Three-index conditions on a few orbitals: triplet nitroxyl (HNO), (10e, 8o)

The model geometry, chosen for the triplet, is Cs, with these bond lengths in Å: N–O 1.21; N–H 1.03. Angle: H–N–O 120°. H is the Coulomb Hamiltonian of 10 electrons in the 8 natural orbitals of a ³A″ CASSCF/cc-pVTZ solution, with 3 inner orbitals (3 a′) kept full. This finite model is defined by its integrals in double precision, and its lower bounds say nothing about the continuum.

Orbitals (Cs labels; main atomic weights):
1 (a′): σ(N–O, N–H); N 2s 61%, H 1s 20%
2 (a″): π(N–O); O 2p 64%, N 2p 36%
3 (a′): σ(N–O); O 2p 44%, N 2p 42%
4 (a′): in-plane π(N–O); O 2p 48%, N 2p 48%
5 (a″): π*(N–O); N 2p 63%, O 2p 36%
6 (a′): in-plane π*(N–O); O 2p 52%, N 2p 30%
7 (a′): σ*(N–O); N 2p 33%, O 2p 30%, N 2s 19%
8 (a′): σ*(N–H); H 1s 51%, N 2p 34%

The determinant Φ with occupations |22221100⟩ and unpaired spins up lies at −129.8195 hartree. E is H's lowest triplet eigenvalue, in millihartree (mEh) from there, and −E will be called the correlation energy. On which orbitals must T1 and T2′ be imposed to mend the DQG lower bound?

Energy bounds are rounded outwards (lower ones down, upper ones up). The gaps and percentages that follow come from the printed numbers.

⟨H⟩ is linear in the one- and two-electron density matrices (the moments), so its minimum under conditions that every state obeys is a lower bound, here certified in interval arithmetic. The minimizing moments are called the optimum. With annihilators a, occupations n = a†a and their total N, ⟨B†B⟩ ≥ 0 for any linear combination B of monomials aa (D), a†a† (Q) or a†a (G). For aaa (T1) or a†aa (T2), the three-electron terms cancel in ⟨B†B + BB†⟩ ≥ 0. T2′ is ⟨B†B + CC†⟩ ≥ 0, where C is of type a†aa and B adds single annihilators to it. With S_z = S = 1, the sum rules are ⟨X(N↑ − 6)⟩ = ⟨X(N↓ − 4)⟩ = ⟨XS₊⟩ = 0 for X = 1 or a†a.

Full CI (768 ³A″ functions) gives a state Ψ with the leading weights |22221100⟩ 0.944, |21212200⟩ 0.017, |22111210⟩ 0.0056, |21122110⟩ 0.0053, |22021120⟩ 0.0028, |22211101⟩ 0.0017 and occupations 1.988, 1.971, 1.970, 1.963, 1.028, 1.026, 0.032, 0.022. Ψ proves E ≤ −101.646 and is numerically exact, so a lower bound's gap to that is its own slack. DQG gives E ≥ −110.55 in 3.9 s, a gap of 8.904 mEh, or 8.8% of the correlation energy.

Restricted to k orbitals, T1 and T2′ are matrices with one row for each operator, or C(2k,3) + 2k C(2k,2) + 2k rows. The DQG optimum, with (uncertified) occupations 1.985, 1.966, 1.967, 1.959, 1.030, 1.030, 0.036, 0.027, violates them by over 10⁻⁵ on 1 of the 28 pairs, 7 of the 56 triples and 40 of the 70 quadruples of orbitals. An eigenvalue is the least value of a condition's mean square over B with coefficients of norm 1. Each line below adds the conditions on one of the most violated sets to DQG, or on all sets of a size at once, as separate matrices.
orbitals | rows | lowest eigenvalue | E ≥ | DQG gap closed
{2,5} | 32 | −0.00044 | −110.54 | 0.1%
{2,5,7} | 116 | −0.0010 | −110.51 | 0.4%
{2,5,8} | 116 | −0.00059 | −110.53 | 0.2%
{1,2,5} | 116 | −0.00052 | −110.54 | 0.1%
{3,4,6,8} | 288 | −0.0017 | −110.49 | 0.7%
{3,4,6,7} | 288 | −0.0016 | −110.48 | 0.8%
{2,5,7,8} | 288 | −0.0015 | −110.48 | 0.8%
{1,3,4,6} | 288 | −0.0014 | −110.50 | 0.6%
all pairs | 896 | – | −110.54 | 0.1%
all triples | 6496 | – | −110.51 | 0.4%

Now grow the best of those quadruples, 2 [π(N–O)], 5 [π*(N–O)], 7 [σ*(N–O)] and 8 [σ*(N–H)], by adding each time the orbital that exposes the lowest eigenvalue. The DQG optimum violates T1 on the set. For B = a₅↓a₅↑a₂↓ (braces are anticommutators), {B†, B} = n₂↓n₅↑n₅↓ + (1−n₂↓)(1−n₅↑)(1−n₅↓) = 1 − n₂↓ − n₅↑ − n₅↓ + n₂↓n₅↑ + n₂↓n₅↓ + n₅↑n₅↓ has the mean 0.0006 in Ψ, but −0.0003 in that optimum.
The DQG optimum violates T2′ on the set. For B = a†₈↑a₅↓a₂↓, {B†, B} = n₂↓n₅↓(1−n₈↑) + (1−n₂↓)(1−n₅↓)n₈↑ = n₈↑ + n₂↓n₅↓ − n₂↓n₈↑ − n₅↓n₈↑ has the mean 0.0009 in Ψ, but −0.0005 in that optimum. With 288 rows on {2,5,7,8} (2.5 s), E ≥ −110.48: 0.8% of the DQG gap is closed.

Adding orbital 1, 3, 4 or 6 would expose an eigenvalue of −0.0020, −0.0020, −0.00054 or −0.00097, so 1 [σ(N–O, N–H)] is next. The previous optimum violates T1 on the enlarged set. Take B₁ = a₅↑a₂↓a₁↓, B₂ = a₈↑a₅↓a₂↓ and B₃ = a₇↑a₅↓a₂↓.
rounded mean of | Ψ | optimum
{B₁†, B₁} = n₁↓n₂↓n₅↑ + (1−n₁↓)(1−n₂↓)(1−n₅↑) = 1 − n₁↓ − n₂↓ − n₅↑ + n₁↓n₂↓ + n₁↓n₅↑ + n₂↓n₅↑ | 0.9647 | 0.9621
{B₂†, B₂} = n₂↓n₅↓n₈↑ + (1−n₂↓)(1−n₅↓)(1−n₈↑) | 0.0010 | 0.0010
{B₃†, B₃} = n₂↓n₅↓n₇↑ + (1−n₂↓)(1−n₅↓)(1−n₇↑) | 0.0009 | 0.0007
{B₁†, B₂} = −[n₂↓ + (1−n₂↓)]a†₁↓a†₅↑a₈↑a₅↓ = −a†₁↓a†₅↑a₈↑a₅↓ | 0.0193 | 0.0225
{B₁†, B₃} = −[n₂↓ + (1−n₂↓)]a†₁↓a†₅↑a₇↑a₅↓ = −a†₁↓a†₅↑a₇↑a₅↓ | 0.0210 | 0.0266
{B₂†, B₃} = [n₂↓n₅↓ − (1−n₂↓)(1−n₅↓)]a†₈↑a₇↑ = −(1 − n₂↓ − n₅↓)a†₈↑a₇↑ | 0.0004 | −0.0003
For B = B₁ − 11B₂ − 15B₃, the last column gives ⟨B†B + BB†⟩ = 0.9621 + 121×0.0010 + 225×0.0007 − 22×0.0225 − 30×0.0266 − 330×0.0003 = −0.1514, against 0.3656 in Ψ.
The previous optimum violates T2′ on the enlarged set. Take B₁ = a†₇↑a₂↓a₁↓, B₂ = a†₈↑a₂↓a₁↓ and B₃ = a†₅↑a₅↓a₂↓.
rounded mean of | Ψ | optimum
{B₁†, B₁} = n₁↓n₂↓(1−n₇↑) + (1−n₁↓)(1−n₂↓)n₇↑ = n₇↑ + n₁↓n₂↓ − n₁↓n₇↑ − n₂↓n₇↑ | 0.9546 | 0.9562
{B₂†, B₂} = n₁↓n₂↓(1−n₈↑) + (1−n₁↓)(1−n₂↓)n₈↑ | 0.9575 | 0.9539
{B₃†, B₃} = n₂↓(1−n₅↑)n₅↓ + (1−n₂↓)n₅↑(1−n₅↓) | 0.0013 | 0.0008
{B₁†, B₂} = −[n₁↓n₂↓ − (1−n₁↓)(1−n₂↓)]a†₈↑a₇↑ = (1 − n₁↓ − n₂↓)a†₈↑a₇↑ | 0.0006 | 0.0002
{B₁†, B₃} = [n₂↓ + (1−n₂↓)]a†₁↓a†₅↑a₇↑a₅↓ = a†₁↓a†₅↑a₇↑a₅↓ | −0.0210 | −0.0266
{B₂†, B₃} = [n₂↓ + (1−n₂↓)]a†₁↓a†₅↑a₈↑a₅↓ = a†₁↓a†₅↑a₈↑a₅↓ | −0.0193 | −0.0225
For B = B₁ + B₂ + 29B₃, the last column gives ⟨B†B + BB†⟩ = 0.9562 + 0.9539 + 841×0.0008 + 2×0.0002 − 58×0.0266 − 58×0.0225 = −0.2645, against 0.6692 in Ψ. With 580 rows on {1,2,5,7,8} (2.9 s), E ≥ −110.34: 2.4% of the DQG gap is closed.

Adding orbital 3, 4 or 6 would expose an eigenvalue of −0.0026, −0.0022 or −0.0016, so 3 [σ(N–O)] is next. The previous optimum violates T1 on the enlarged set. Take B₁ = a₈↓a₈↑a₂↓, B₂ = a₈↑a₇↓a₂↓, B₃ = a₈↑a₅↓a₃↓ and B₄ = a₈↑a₅↓a₁↓.
rounded mean of | Ψ | optimum
{B₁†, B₁} = n₂↓n₈↑n₈↓ + (1−n₂↓)(1−n₈↑)(1−n₈↓) = 1 − n₂↓ − n₈↑ − n₈↓ + n₂↓n₈↑ + n₂↓n₈↓ + n₈↑n₈↓ | 0.03146 | 0.03473
{B₂†, B₂} = n₂↓n₇↓n₈↑ + (1−n₂↓)(1−n₇↓)(1−n₈↑) | 0.02426 | 0.02903
{B₃†, B₃} = n₃↓n₅↓n₈↑ + (1−n₃↓)(1−n₅↓)(1−n₈↑) | 0.00947 | 0.00833
{B₄†, B₄} = n₁↓n₅↓n₈↑ + (1−n₁↓)(1−n₅↓)(1−n₈↑) | 0.00369 | 0.00178
{B₁†, B₂} = −[n₂↓n₈↑ − (1−n₂↓)(1−n₈↑)]a†₈↓a₇↓ = (1 − n₂↓ − n₈↑)a†₈↓a₇↓ | −0.00118 | −0.00038
{B₁†, B₃} = −[n₈↑ + (1−n₈↑)]a†₂↓a†₈↓a₅↓a₃↓ = −a†₂↓a†₈↓a₅↓a₃↓ | −0.00430 | −0.00462
{B₁†, B₄} = −[n₈↑ + (1−n₈↑)]a†₂↓a†₈↓a₅↓a₁↓ = −a†₂↓a†₈↓a₅↓a₁↓ | −0.00280 | −0.00383
{B₂†, B₃} = [n₈↑ + (1−n₈↑)]a†₂↓a†₇↓a₅↓a₃↓ = a†₂↓a†₇↓a₅↓a₃↓ | −0.01172 | −0.01384
{B₂†, B₄} = [n₈↑ + (1−n₈↑)]a†₂↓a†₇↓a₅↓a₁↓ = a†₂↓a†₇↓a₅↓a₁↓ | 0.00301 | 0.00336
{B₃†, B₄} = [n₅↓n₈↑ − (1−n₅↓)(1−n₈↑)]a†₃↓a₁↓ = −(1 − n₅↓ − n₈↑)a†₃↓a₁↓ | −0.00205 | −0.00270
For B = B₁ + B₂ + 3B₃ + 3B₄, the last column gives ⟨B†B + BB†⟩ = 0.03473 + 0.02903 + 9×0.00833 + 9×0.00178 − 2×0.00038 − 6×0.00462 − 6×0.00383 − 6×0.01384 + 6×0.00336 − 18×0.00270 = −0.00819, against 0.04004 in Ψ.
The previous optimum violates T2′ on the enlarged set. Take B₁ = a†₅↓a₈↑a₇↑, B₂ = a†₂↓a₈↑a₃↑ and B₃ = a†₂↓a₈↑a₁↑.
rounded mean of | Ψ | optimum
{B₁†, B₁} = (1−n₅↓)n₇↑n₈↑ + n₅↓(1−n₇↑)(1−n₈↑) = n₅↓ − n₅↓n₇↑ − n₅↓n₈↑ + n₇↑n₈↑ | 0.0220 | 0.0256
{B₂†, B₂} = (1−n₂↓)n₃↑n₈↑ + n₂↓(1−n₃↑)(1−n₈↑) | 0.0085 | 0.0075
{B₃†, B₃} = n₁↑(1−n₂↓)n₈↑ + (1−n₁↑)n₂↓(1−n₈↑) | 0.0027 | 0.0021
{B₁†, B₂} = [n₈↑ + (1−n₈↑)]a†₂↓a†₇↑a₅↓a₃↑ = a†₂↓a†₇↑a₅↓a₃↑ | −0.0119 | −0.0135
{B₁†, B₃} = [n₈↑ + (1−n₈↑)]a†₂↓a†₇↑a₅↓a₁↑ = a†₂↓a†₇↑a₅↓a₁↑ | 0.0021 | 0.0006
{B₂†, B₃} = [(1−n₂↓)n₈↑ − n₂↓(1−n₈↑)]a†₃↑a₁↑ = −(n₂↓ − n₈↑)a†₃↑a₁↑ | −0.0019 | −0.0027
For B = B₁ + 2B₂ + B₃, the last column gives ⟨B†B + BB†⟩ = 0.0256 + 4×0.0075 + 0.0021 − 4×0.0135 + 2×0.0006 − 4×0.0027 = −0.0059, against 0.0077 in Ψ. With 1,024 rows on {1,2,3,5,7,8} (4.2 s), E ≥ −109.64: 10% of the DQG gap is closed.

Adding orbital 4 or 6 would expose an eigenvalue of −0.0036 or −0.0039, so 6 [in-plane π*(N–O)] is next. With 1,652 rows on {1,2,3,5,6,7,8} (9.1 s), E ≥ −107.12: 39% of the DQG gap is closed.

Orbital 4 [in-plane π(N–O)] comes last. With 2,496 rows on {1,2,3,4,5,6,7,8} (39 s), E ≥ −102.047: 95% of the DQG gap is closed, and 0.401 mEh (0.39% of the correlation energy) is left.